Delsarte–Yudin and Cohn–Woo three-point bounds for 37 particles on the sphere S¹⁴ with the Yukawa repulsion exp(−r)/r

N = 37 classical particles lie on the unit sphere in ℝ¹⁵, and r is the chord between two. The energy E sums exp(−r)/r over all 666 pairs, and E₀ is its minimum.

Bounds are rounded outwards (lower ones down, upper ones up). The percentages that pairs and triples leave or close come from the printed bounds.

Write exp(−r)/r as f(t), with t = x·y = 1 − r²/2. The zonal polynomials of S¹⁴ are P₁ = t, P₂ = (15t² − 1)/14, P₃ = (17t³ − 3t)/14, P₄ = (323t⁴ − 102t² + 3)/224, … By the addition theorem, each structure factor S_k = 1 + (2/37) Σ_pairs P_k(t) is a sum of squares. For h = Σ c_k P_k,
E = 684.5 c₀ − 18.5 h(1) + Σ_pairs (f − h) + 18.5 Σ_(k≥1) c_k S_k,
so E₀ ≥ 684.5 c₀ − 18.5 h(1) if h ≤ f and c₁, c₂, … ≥ 0.

Where should h touch f? The uniform moments are ⟨t^j⟩ = 0, 1/15, 0, 1/85, … If S₁ to S_m vanished, a particle's 36 partners would have Σ t^j = 37⟨t^j⟩ − 1 = −1, 22/15, −1, −48/85, … up to j = m. Rule m, the Gauss or Radau quadrature for these sums, puts w partners at each root t of a polynomial. As f's derivatives are nonnegative, its Hermite interpolant there is an h ≤ f. Each has c_k ≥ 0, and proves E₀ ≥ 18.5 Σ w f. The last column is the rule's own 1 + Σ w P_(m+1)(t), which no real configuration can make negative. All entries are calculated from the unrounded t and w.
m | polynomial | t (w) | f(t) | lower bound | S_(m+1)
1 | 36t + 1 | −1/36 (36) | 0.1663 | 110.75 | −1.5
2 | (t + 1)(75t − 1) | −1 (1.46), 0.013 (34.54) | 0.06767, 0.1747 | 113.465 | −0.56
3 | 45t² + 30t − 1 | −0.698 (2.94), 0.032 (33.06) | 0.08590, 0.1787 | 113.982 | 1.8
At m = 4, the rule has a root outside (−1, 1). Rule 3 has S₅ = 0.91, S₆ = 0.92, S₇ = 0.99, S₈ = 1.0, S₉ = 1.0, and nothing negative up to k = 16, so by duality those degrees add nothing.

For an explicit h of degree 3, round the nodes to −0.7, −0.7, 0, 0 (doubled where h is tangent). Calculated unrounded and shown to 6 decimals, f's divided differences are
order 0: 0.085795, 0.085795, 0.171909, 0.171909
order 1: 0.071763, 0.123021, 0.207513
order 2: 0.073226, 0.120703
order 3: 0.067824
h = 0.085795 + 0.071763(t + 0.7) + 0.073226(t + 0.7)² + 0.067824(t + 0.7)²t
= 0.171909 + 0.207513t + 0.16818t² + 0.067824t³
= 0.183121 + 0.219482 P₁ + 0.156968 P₂ + 0.055855 P₃.
Here f − h = (t + 0.7)²t² f⁽⁴⁾(ξ)/24 ≥ 0, h(1) = 0.615426 and E₀ ≥ 113.96.

Could real particles follow rule 3? Call its shells A, B. The polynomials ℓ_a = Σ ℓ_ak P_k that are 1 on shell a and 0 on the others are 0.0436 − 1.3693 P₁, 0.9564 + 1.3693 P₁. Sums of their products would be uniform averages, so a pair in shell c, at t, would carry 37 Σ ℓ_ak ℓ_bk P_k(t)/n_k − ℓ_a(1)δ_bc − ℓ_b(1)δ_ac triangles with the other sides a and b, where n_k = 1, 15 counts harmonics. The table uses the unrounded t and ℓ.
ab on c | Gram determinant | count
AA on A | −1.145 | −0.509
AB on A | 0.054 | 2.446
BB on A | 0.509 | 30.616
AA on B | 0.054 | 0.217
AB on B | 0.509 | 2.72
BB on B | 0.997 | 29.342
The count is negative for AA on A. About one particle, each of its B partners would see others at azimuthal cosines −0.7 (×2.72), 0.031 (×29.342), so (from the unrounded values) their structure factors on S¹³ would start 0, 0, 0.08, 1.79, 0.94, 0.89.

For three distinct particles x, y, z let u = x·y, v = x·z, p = y·z − uv and q = (1 − u²)(1 − v²). The zonal polynomials of the azimuths about x become Q₀ = 1, Q₁ = p, Q₂ = (14p² − q)/13, Q₃ = (16p³ − 3pq)/13, Q₄ = (96p⁴ − 32p²q + q²)/65, Q₅ = (24p⁵ − 12p³q + pq²)/13, … Averaged over triples, M_k[i, j] = 35⟨u^i v^j Q_k⟩ + ⟨u^(i+j) (1 − u²)^k⟩ is positive semidefinite, by the same addition theorem, and the Gram determinant requires q ≥ p². A semidefinite program adds this up to total degree D, and interval arithmetic verifies its bound.
D | moments | nearest shells t (w) with w > 0.06, uncertified | lower bound | seconds
6 | 22 | −1 (0.3), −0.65 (2.7), 0.02 (29.8), 0.12 (3.2) | 114.030 | 0.3
8 | 40 | −0.8 (1.8), −0.21 (4.4), 0.05 (29.7), 0.5 (0.1) | 114.173 | 0.4
10 | 66 | −1 (0.4), −0.75 (1.4), −0.31 (0.9), −0.02 (25.2), 0.15 (8.1) | 114.2185 | 2.0
12 | 101 | …, −0.9 (0.3), −0.69 (1.5), −0.17 (1.8), 0.004 (28.4), 0.21 (3.7) | 114.2408 | 6.9
14 | 146 | …, −0.71 (1.9), −0.35 (0.1), −0.0001 (30.6), 0.17 (0.2), 0.24 (2.9) | 114.2435 | 12
16 | 203 | −1 (0.3), −0.71 (1.9), −0.08 (0.5), 0.001 (30.3), 0.24 (3) | 114.2437 | 26

The best of 1000 numerical descents has, numerically, 5 kinds of site (10 + 10 + 6 + 6 + 5), with t from −1 to 0.311. Its verified energy gives 114.2437 ≤ E₀ ≤ 114.2888. Random positions average 125.07, so the correlation energy (the amount that the upper bound saves) is 10.78. Pairs alone leave 2.8% of the correlation energy. Triples close 15.6% of that at D = 6, 62.3% at D = 8, 77.1% at D = 10, 84.4% at D = 12, 85.2% at D = 14 and 85.3% at D = 16, leaving 0.42%.

At D = 8 the gain over pairs (uncertified) falls to 49% without M₀, 21% without M₁ and 60% without M₂. It stays above 95% without any one of q ≥ p², M₃ and M₄. At D = 16, S₁ to S₅ are 0, 0.0062, 0.027, 2.0, 0.56 in the relaxed optimum (where 0 means under 10⁻⁴) and 0, 0.0017, 4.1×10⁻⁶, 2.1, 0.38 in the trial. On the trial, the certificate's slack comes from M₂ (34%), penalized triangles (29%), M₃ (26%), M₄ (6%) and smaller terms (5%). No pair's slack can exceed the gap, so interval bounds on it show that a ground state has every r ≥ 0.36.